Building a superpotential for a Jaffe halo, one function at a time

In the continuum in three dimensions, H = −½∇² + V(r) (ħ = 1, unit mass), with V(r) = −10 ln(1 + 1/r). Bound the lowest level E with ℓ = 2 and with ℓ = 4 by factorizing H. Errors are relative to the binding energy.

Bounds are rounded outwards (lower ones down, upper ones up). Errors come from the printed numbers, unless stated otherwise.

For ℓ = 2 and any φ(r), let A = d/dr − 3/r + φ. On reduced radial functions H = ½A†A + L, where L = V + ½(φ′ + 6φ/r − φ²), so E ≥ inf L (Barta), as A†A ≥ 0. If the solution of Au = 0 has a finite norm and energy, it gives the upper bound ⟨L⟩. Maximizing inf L is a convex problem. Of 27 candidate terms, each step adds the one that does best and can be rounded and proved in interval arithmetic, with near ties going to the shorter formula. A few of the others, picked by rank, are compared with it, using unrounded and uncertified optima. The tables give each step's bounds, L at a few radii, and the time to round and prove the lower bound. Errors are measured from the middle of the node count's interval.

1. Alone, a constant leaves an error of 4.2%. Using 1/(5 + r) instead would make it 2.2 times as large, and using e^(−0.2r) instead would make it 2.6 times as large. With φ = 2, L = 6/r − 2 − 10 ln(1/r + 1) ≥ −3.11, tightest at r ≈ 1.5. Here u = r³ exp(−2r).
2. Adding 1/(0.5 + r) removes 99% of the error. That gain would be 95% as large with e^(−r), 86% with r e^(−2r) and under 1% with 1/r. With φ = 2.426 − 1.0088/(0.5 + r), L = 7.278/r − 2.942738 − 10 ln(1/r + 1) − 3.0264/(r(0.5 + r)) + 2.4473488/(0.5 + r) − 0.00443872/(0.5 + r)² ≥ −2.98553, tightest at r ≈ 1.8. Here u = r³ (0.5 + r)^(1.0088) exp(−2.426r).
3. Adding r e^(−0.25r²) removes 80% of the error. That gain would be 97% as large with r/√(1 + r²), 82% with e^(−0.2r) and under 1% with 1/√r. With φ = 2.4302 − 1.0103/(0.5 + r) − 0.0041r e^(−0.25r²), φ′ = 4.0412/(1 + 2r)² + 0.00205(r² − 2)e^(−0.25r²) and L ≥ −2.98492, tightest at r ≈ 1.6 and 2.9.

A validated node count gives −2.98477156 < E < −2.98477155.
step | lower | error | upper | error | L(0.6) | L(1.1) | L(1.7) | L(2.4) | L(4) | time
1 | −3.11 | 4.2% | −2.971 | 0.46% | −1.81 | −3.01 | −3.10 | −2.98 | −2.73 | 6 ms
2 | −2.98553 | 0.025% | −2.98477095 | 0.000020% | −2.98529 | −2.98433 | −2.98548 | −2.98475 | −2.97917 | 30 ms
3 | −2.98492 | 0.0050% | −2.98477137 | 6.2×10⁻⁶% | −2.98415 | −2.98470 | −2.98491 | −2.98486 | −2.98405 | 80 ms

Refitting without one term multiplies the final unrounded error by 2500 (a constant), 860 (1/(0.5 + r)) and 5.4 (r e^(−0.25r²)). At step 3 the dual optimum (uncertified), the lowest-energy distribution that these terms can't rule out, puts probabilities 0.10, 0.71 and 0.19 at r ≈ 0.730, 1.59 and 2.93. Its ⟨r⟩ ≈ 1.76 and ⟨V⟩ ≈ −4.89 compare with the true 1.76 and −4.89.

For ℓ = 4, L = V + ½(φ′ + 10φ/r − φ²).

1. Alone, a constant leaves an error of 1.9%. Using 1/(10 + r) instead would make it 3.2 times as large, and using e^(−0.1r) instead would make it 3.8 times as large. With φ = 1.53, L = 7.65/r − 1.17045 − 10 ln(1/r + 1) ≥ −1.5, tightest at r ≈ 3.3. Here u = r⁵ exp(−1.53r).
2. Adding e^(−0.5r) removes 96% of the error. That gain would be 98% as large with r/(1 + r²). With φ = 1.612 − 0.543e^(−0.5r), L = 8.06/r − 1.299272 − 10 ln(1/r + 1) − 2.715e^(−0.5r)/r + 1.011066e^(−0.5r) − 0.1474245e^(−r) ≥ −1.4736, tightest at r ≈ 2.4 and 4.4. Here u = r⁵ exp(−1.612r − 1.086e^(−0.5r)).
3. Adding r e^(−r²) removes 47% of the error. That gain would be 67% as large with 1/(1 + r). With φ = 1.613 − 0.556e^(−0.5r) − 0.13r e^(−r²), L = 8.065/r − 1.3008845 − 10 ln(1/r + 1) − 2.78e^(−0.5r)/r + 1.035828e^(−0.5r) − 0.154568e^(−r) − 0.715e^(−r²) + 0.20969r e^(−r²) + 0.13r²e^(−r²) − 0.07228r e^(−r(0.5 + r)) − 0.00845r²e^(−2r²) ≥ −1.47303, tightest at r ≈ 2.5 and 4.5.

A validated node count gives −1.47238573 < E < −1.47238572.
step | lower | error | upper | error | L(1) | L(2.6) | L(3.5) | L(4.7) | L(7) | time
1 | −1.5 | 1.9% | −1.4705 | 0.13% | −0.452 | −1.482 | −1.498 | −1.472 | −1.413 | 8 ms
2 | −1.4736 | 0.082% | −1.472370 | 0.0011% | −1.258 | −1.4735 | −1.4731 | −1.4734 | −1.4645 | 30 ms
3 | −1.47303 | 0.044% | −1.4723835 | 0.00015% | −1.4375 | −1.47301 | −1.47243 | −1.47299 | −1.46491 | 80 ms

At step 2 the dual optimum (uncertified), the lowest-energy distribution that these terms can't rule out, puts probabilities 0.41 and 0.59 at r ≈ 2.43 and 4.42. Its ⟨r⟩ ≈ 3.60 and ⟨V⟩ ≈ −2.62 compare with the true 3.61 and −2.61.

These factorizations alone put the excitation energy between 1.51174 and 1.51254.